When do the charges 1 and −3 bind the state (2,1,0)?

An electron in ℝ³ has H = −½Δ − 1/r_A + 3/r_B in atomic units, with A and B fixed R apart. In ξ = (r_A+r_B)/R and η = (r_B−r_A)/R, that state has axial angular momentum m = 0, 2 nodes in ξ and one node in η. We enclose the critical distance R* beyond which its energy E is negative.

Bounds are rounded outwards (lower ones down, upper ones up). Gaps and percentages come from the printed bounds, and the last table's shares are rounded down.

Far apart it is A's n = 4 parabolic state with n₁ = 2 and n₂ = 1, and E ≈ −1/32 + 3/R − 18/R², whose first two terms cancel at R = 96. By scaling, a level once bound stays so as R grows. At zero energy, 2r_Ar_B·H splits into X = −∂(ξ²−1)∂ + 2Rξ and Y = −∂(1−η²)∂ − 4Rη. The state is bound exactly when X's third eigenvalue α and Y's second β have α + β < 0.
Put κ² = 4R and x = κ(ξ−1). Expand in Laguerre functions, f = e^(−x/2) Σ cₖLₖ(x). X is the diagonal κ(2k+1) + κ²/2 + ¼, plus D†D with D = x d/dx + ½. D†D is a sum of squares, Σ ¼[k·cₖ₋₁ − (k+1)cₖ₊₁]². On series Σ (2l+1)uₗPₗ(η) of Legendre polynomials, Y has the form Σ [(2l+1)(l²+l−4R)uₗ² + 4R(l+1)(uₗ−uₗ₊₁)²]. Dropping squares lowers every eigenvalue, setting coefficients to zero raises it, and the negative pivots of Gaussian elimination count a form's negative eigenvalues. Forms are shown rounded, but their pivots come from the exact ones.

Take κ = 18, so R = 81, and drop the squares that reach k ≥ 4 or l ≥ 12. X − 252 leaves a tail ≥ 72.2 and
−71.75c₀² − 35.75c₁² + 0.25c₂² + 36.25c₃² + 0.25c₁² + 0.25(c₀ − 2c₂)² + 0.25(2c₁ − 3c₃)²,
with the pivots −71.5 (c₀), −34.5 (c₁), 1.25 (c₂), 38.6 (c₃), so α ≥ 252. Y + 252 leaves a tail ≥ 84.0 and this matrix:
l | diagonal | to l+1 | pivot
0 | 252 | −324 | 252
1 | 762 | −648 | 345
2 | 1290 | −972 | 74.4
3 | 1848 | −1296 | −10851
4 | 2448 | −1620 | 2603
5 | 3102 | −1944 | 2094
6 | 3822 | −2268 | 2017
7 | 4620 | −2592 | 2070
8 | 5508 | −2916 | 2262
9 | 6498 | −3240 | 2739
10 | 7602 | −3564 | 3769
11 | 4944 | – | 1574
With one negative pivot, β ≥ −252, so R* ≥ 81.

Take κ = 19, so R = 90.25, and zero the coefficients with k ≥ 4 or l ≥ 12. X − 280 leaves the form
−80.25c₀² − 42.25c₁² − 4.25c₂² + 33.75c₃² + 0.25c₁² + 0.25(c₀ − 2c₂)² + 0.25(2c₁ − 3c₃)² + 0.25(3c₂)² + 0.25(4c₃)²,
with the pivots −80.0 (c₀), −41.0 (c₁), −0.997 (c₂), 40.1 (c₃), so α < 280. Y + 280 leaves this matrix:
l | diagonal | to l+1 | pivot
0 | 280 | −361 | 280
1 | 846 | −722 | 381
2 | 1430 | −1083 | 60.2
3 | 2044 | −1444 | −17424
4 | 2700 | −1805 | 2820
5 | 3410 | −2166 | 2255
6 | 4186 | −2527 | 2105
7 | 5040 | −2888 | 2006
8 | 5984 | −3249 | 1827
9 | 7030 | −3610 | 1253
10 | 8190 | −3971 | −2212
11 | 9476 | – | 16606
With 2 negative pivots, β < −280, so R* < 90.25.

With R tuned, longer cuts close in on R*:
Laguerre terms | Legendre terms | R* ≥ | R* < | gap/R* | time
4 | 3 | 37.0 | none | – | 10 ms
4 | 6 | 60 | 289 | 262% | 10 ms
4 | 9 | 76.0 | 96.7 | 24% | 10 ms
4 | 12 | 84.3 | 87.8 | 4.0% | 10 ms
6 | 15 | 87.269 | 87.291 | 0.025% | 20 ms
9 | 18 | 87.286806 | 87.286833 | 3.1×10⁻⁵% | 20 ms
The estimate 96 was 10% too large.

Past 87.3, separation at E < 0 encloses the energy:
R | E | share of −1/32, at least | large-R series
96 | [−0.00369, −0.00250] | 8.0% | −0.00195
110 | [−0.00582, −0.00581] | 18% | −0.00546
140 | [−0.0109, −0.0108] | 34% | −0.0107
170 | [−0.0144, −0.0143] | 45% | −0.0142
260 | [−0.0200, −0.0199] | 63% | −0.0200
440 | [−0.0246, −0.0245] | 78% | −0.0245